Spectral gap of a quantum graph with 14 vertices and 20 wires

The wires are AB, AF, AK, BC, BJ, CD, CE, DF, DI, EG, EH, FH, FL, GJ, GK, HI, IK, IL, JM, LN of length 1. The Hamiltonian is −d²/dx², with ψ continuous and outgoing slopes that add up to zero at each vertex, so λ₁ = 0. Bound the gap λ₂. Then enclose the next levels.

Bounds are rounded outwards (lower ones down, upper ones up). Percentages and ratios come from the printed bounds.

Cutting JM or LN disconnects the graph, so rearrangement compares it only with an interval of the same length 20 (Nicaise): λ₂ ≥ π²/400 ≥ 0.0246.

From above, take ψ linear on each wire, with A = 1, B = 5, C = 2, D = −3, E = 2, F = −4, G = 5, H = −3, I = −4, J = 9, K = 1, L = −8, M = 12, N = −10.

wire | ℓ | ∫ψ′² | ∫ψ | ∫ψ²
AB | 1 | 16 | 3 | 31/3
AF | 1 | 25 | −3/2 | 13/3
AK | 1 | 0 | 1 | 1
BC | 1 | 9 | 7/2 | 13
BJ | 1 | 16 | 7 | 151/3
CD | 1 | 25 | −1/2 | 7/3
CE | 1 | 0 | 2 | 4
DF | 1 | 1 | −7/2 | 37/3
DI | 1 | 1 | −7/2 | 37/3
EG | 1 | 9 | 7/2 | 13
EH | 1 | 25 | −1/2 | 7/3
FH | 1 | 1 | −7/2 | 37/3
FL | 1 | 16 | −6 | 112/3
GJ | 1 | 16 | 7 | 151/3
GK | 1 | 16 | 3 | 31/3
HI | 1 | 1 | −7/2 | 37/3
IK | 1 | 25 | −3/2 | 13/3
IL | 1 | 16 | −6 | 112/3
JM | 1 | 9 | 21/2 | 111
LN | 1 | 4 | −9 | 244/3
all | 20 | 231 | 3/2 | 482

With its mean removed, λ₂ ≤ 231/(482 − (3/2)²/20) = 18480/38551 ≤ 0.4794.

On all such functions, ∫ψ′² − 0.45∫ψ² has the diagonal (2.55, 2.55, 2.55, 2.55, 2.55, 3.4, 2.55, 2.55, 3.4, 2.55, 2.55, 2.55, 0.85, 0.85) and the off-diagonals −1.075 for ℓ = 1. Of its pivots 2.55, 2.10, 2.00, 1.97, 1.80, 1.97, 1.87, 0.593, −3.69, 3.83, 4.19, 2.34, 0.262, 0.104, one is negative, so these functions' gap exceeds 0.45. The rest of a general ψ vanishes at the vertices, adds its energy without a cross term, and costs at least π². By Cauchy–Schwarz, 1/λ₂ ≤ 1/0.45 + 1/π², so λ₂ ≥ 0.4303. Dividing the wires into equal elements, the same two arguments give:

length | nodes | lower | upper | width/upper | time
1 | 14 | 0.453 | 0.476 | 4.8% | 2 ms
1/2 | 34 | 0.4566 | 0.4621 | 1.2% | 2 ms
1/4 | 74 | 0.4574 | 0.4588 | 0.31% | 5 ms
1/8 | 154 | 0.45759 | 0.45793 | 0.074% | 20 ms

On a wire of length ℓ, a solution of energy k² is fixed by its end values, which allows an exact count. The number of levels below k² is Σ⌊kℓ/π⌋ plus the number of negative Gaussian pivots of the vertex matrix with diagonal Σ cot kℓ and off-diagonals −1/sin kℓ.

Here every kℓ is below π, so only the pivots count.

k | pivots, A to N | count
0.67649 | 3.74, 3.05, 2.90, 2.86, 2.59, 2.76, 2.67, 0.549, −13.0, 4.76, 5.61, 3.33, 0.329, 0.00010 | 1
0.6765 | 3.74, 3.05, 2.90, 2.86, 2.59, 2.76, 2.67, 0.549, −13.0, 4.76, 5.61, 3.32, 0.329, −1.6×10⁻⁶ | 2

The count alone gives 0.457638 ≤ λ₂ ≤ 0.457653, and its lower bound is 19 times the first one.

The same count encloses the next levels, here beside Friedlander's lower bound (nπ/40)² and the levels ((n − 1)π/20)² of an interval, which are no bound in general.

n | Friedlander | interval | lower | upper
3 | 0.0555 | 0.0987 | 0.9428 | 0.9430
4 | 0.0986 | 0.222 | 1.285 | 1.286
5 | 0.154 | 0.395 | 1.297 | 1.298
6 | 0.222 | 0.617 | 1.661 | 1.662
7 | 0.302 | 0.888 | 1.915 | 1.916
8 | 0.394 | 1.21 | 2.467 | 2.468
9 | 0.499 | 1.58 | 3.330 | 3.331
10 | 0.616 | 2.00 | 4.226 | 4.228
11 | 0.746 | 2.47 | 4.479 | 4.480
12 | 0.888 | 2.99 | 5.899 | 5.901